A Jastrow factor for the transverse-field Ising model on an infinite comb

Each site has a spin ½ with Pauli matrices X, Y, Z, and a string is a product of these. H is the sum of h over all shifts of the site numbers by multiples of 2. Enclose the ground-state energy per cell, e₀, for
  (a) h = −2Z₁Z₂ − 2Z₁Z₃ − X₁ − X₂
  (b) h = −Z₁Z₂ + Z₁Z₃ − 3X₁ − 5X₂
  (c) h = 2Z₁Z₂ + 2Z₁Z₃ − 5X₁ − 5X₂

Bounds are rounded outwards (lower ones down, upper ones up). Percentages come from the rounded numbers as printed.

(a) Call a bond broken if its ZZ term is positive, and let ψ be the product of a factor x for each broken bond. No off-diagonal element of H is positive, so the least value of Hψ/ψ is a lower bound (Barta). Flipping a spin multiplies ψ by x for each of its bonds that breaks, and by 1/x for each that heals. Divide the size of each ZZ coupling into shares for its first and second site. Then Hψ/ψ is a sum over sites of a field term, the coefficient of X times those factors, and a bond term, the shares of the broken bonds minus those of the others. Each site can be minimized separately. Take
bond | x | shares of its two sites
1–2 | 1/3 | 3/4, 5/4
1–3 | 3/4 | 1, 1
Each line names a site's bonds, up to shifts, and gives its field term plus its bond term for every pattern, in binary order with 1 for broken (00, 01, 10, 11 for two bonds):
  site 1 (1–3, 1–2, 1–3), x = (3/4, 1/3, 3/4), shares (1, 3/4, 1): −3/16 − 11/4, −1/3 − 3/4, −27/16 − 5/4, −3 + 3/4, −1/3 − 3/4, −16/27 + 5/4, −3 + 3/4, −16/3 + 11/4; least −47/16
  site 2 (1–2), x = (1/3), shares (5/4): −1/3 − 5/4, −3 + 5/4; least −7/4
So e₀ ≥ −47/16 − 7/4 = −75/16 = −4.6875.

For an upper bound, take these blocks side by side (unnormalized, with Z = 1 on ↑), repeated every two sites:
  |↑⟩ + 7|↓⟩ on site 1, with ⟨X₁⟩ = 7/25, ⟨Z₁⟩ = −24/25
  |↑⟩ + 4|↓⟩ on site 2, with ⟨X₂⟩ = 8/17, ⟨Z₂⟩ = −15/17
A term's mean is the product of its parts' means in the blocks. This gives ⟨h⟩ = −2·(−24/25)·(−15/17) − 2·(−24/25)·(−24/25) − 7/25 − 8/17 ≤ −4.2879.

Hence −4.6875 ≤ e₀ ≤ −4.2879, a gap of 9.3% of the trial energy's depth below the spectrum's mean (at 0). A ring of 12 sites gives −4.325 (uncertified).

(b) Take
bond | x | shares of its two sites
1–2 | 7/8 | 1/4, 3/4
1–3 | 7/8 | 1/2, 1/2
The site terms are
  site 1 (1–3, 1–2, 1–3), x = (7/8, 7/8, 7/8), shares (1/2, 1/4, 1/2): −1029/512 − 5/4, −21/8 − 1/4, −21/8 − 3/4, −24/7 + 1/4, −21/8 − 1/4, −24/7 + 3/4, −24/7 + 1/4, −1536/343 + 5/4; least −27/8
  site 2 (1–2), x = (7/8), shares (3/4): −35/8 − 3/4, −40/7 + 3/4; least −41/8
So e₀ ≥ −27/8 − 41/8 = −17/2 = −8.5.

For an upper bound, take the state, repeated every two sites:
  7|↑↑⟩ + 6|↑↓⟩ + 6|↓↑⟩ + 7|↓↓⟩ on sites 1 and 2, with ⟨X₁⟩ = ⟨X₂⟩ = 84/85, ⟨Z₁⟩ = 0, ⟨Z₁Z₂⟩ = 13/85
This gives ⟨h⟩ = −13/85 − 3·(84/85) − 5·(84/85) = −137/17 ≤ −8.0588.

Hence −8.5 ≤ e₀ ≤ −8.0588, a gap of 5.5% of the trial energy's depth below the spectrum's mean (at 0). A ring of 12 sites gives −8.148.

(c) Take
bond | x | shares of its two sites
1–2 | 4/5 | 3/4, 5/4
1–3 | 6/7 | 1, 1
The site terms are
  site 1 (1–3, 1–2, 1–3), x = (6/7, 4/5, 6/7), shares (1, 3/4, 1): −144/49 − 11/4, −4 − 3/4, −225/49 − 5/4, −25/4 + 3/4, −4 − 3/4, −49/9 + 5/4, −25/4 + 3/4, −1225/144 + 11/4; least −1145/196
  site 2 (1–2), x = (4/5), shares (5/4): −4 − 5/4, −25/4 + 5/4; least −21/4
So e₀ ≥ −1145/196 − 21/4 = −1087/98 ≥ −11.0919.

For an upper bound, start from the state with X₁ = X₂ = X₃ = X₄ = 1, repeated every four sites. With c = cos θ and s = sin θ, U = exp(iθG/2) has U†PU = cP + i·sPG if P anticommutes with G. Apply U, with all its repeats, in turn for
  G = Z₃Y₅, c₁ = 40/41, s₁ = −9/41
  G = Z₁Y₂, c₂ = 40/41, s₂ = −9/41
  G = Z₃Y₄, c₃ = 40/41, s₃ = −9/41
Only products of the fixed strings have nonzero means in the starting state, so ⟨Z₁Z₂⟩ = s₂ = −9/41, ⟨Z₁Z₃⟩ = 0, ⟨X₁⟩ = c₁c₂ = 1600/1681, ⟨X₂⟩ = c₂ = 40/41, ⟨Z₃Z₄⟩ = s₃ = −9/41, ⟨Z₃Z₅⟩ = s₁ = −9/41, ⟨X₃⟩ = c₁c₃ = 1600/1681, ⟨X₄⟩ = c₃ = 40/41. The terms of h and of its shift by 2 give e₀ ≤ [2·(−9/41) − 5·(1600/1681) − 5·(40/41) + 2·(−9/41) + 2·(−9/41) − 5·(1600/1681) − 5·(40/41)]/2 ≤ −10.2956.

Hence −11.0919 ≤ e₀ ≤ −10.2956, a gap of 7.7% of the trial energy's depth below the spectrum's mean (at 0). A ring of 12 sites gives −10.410.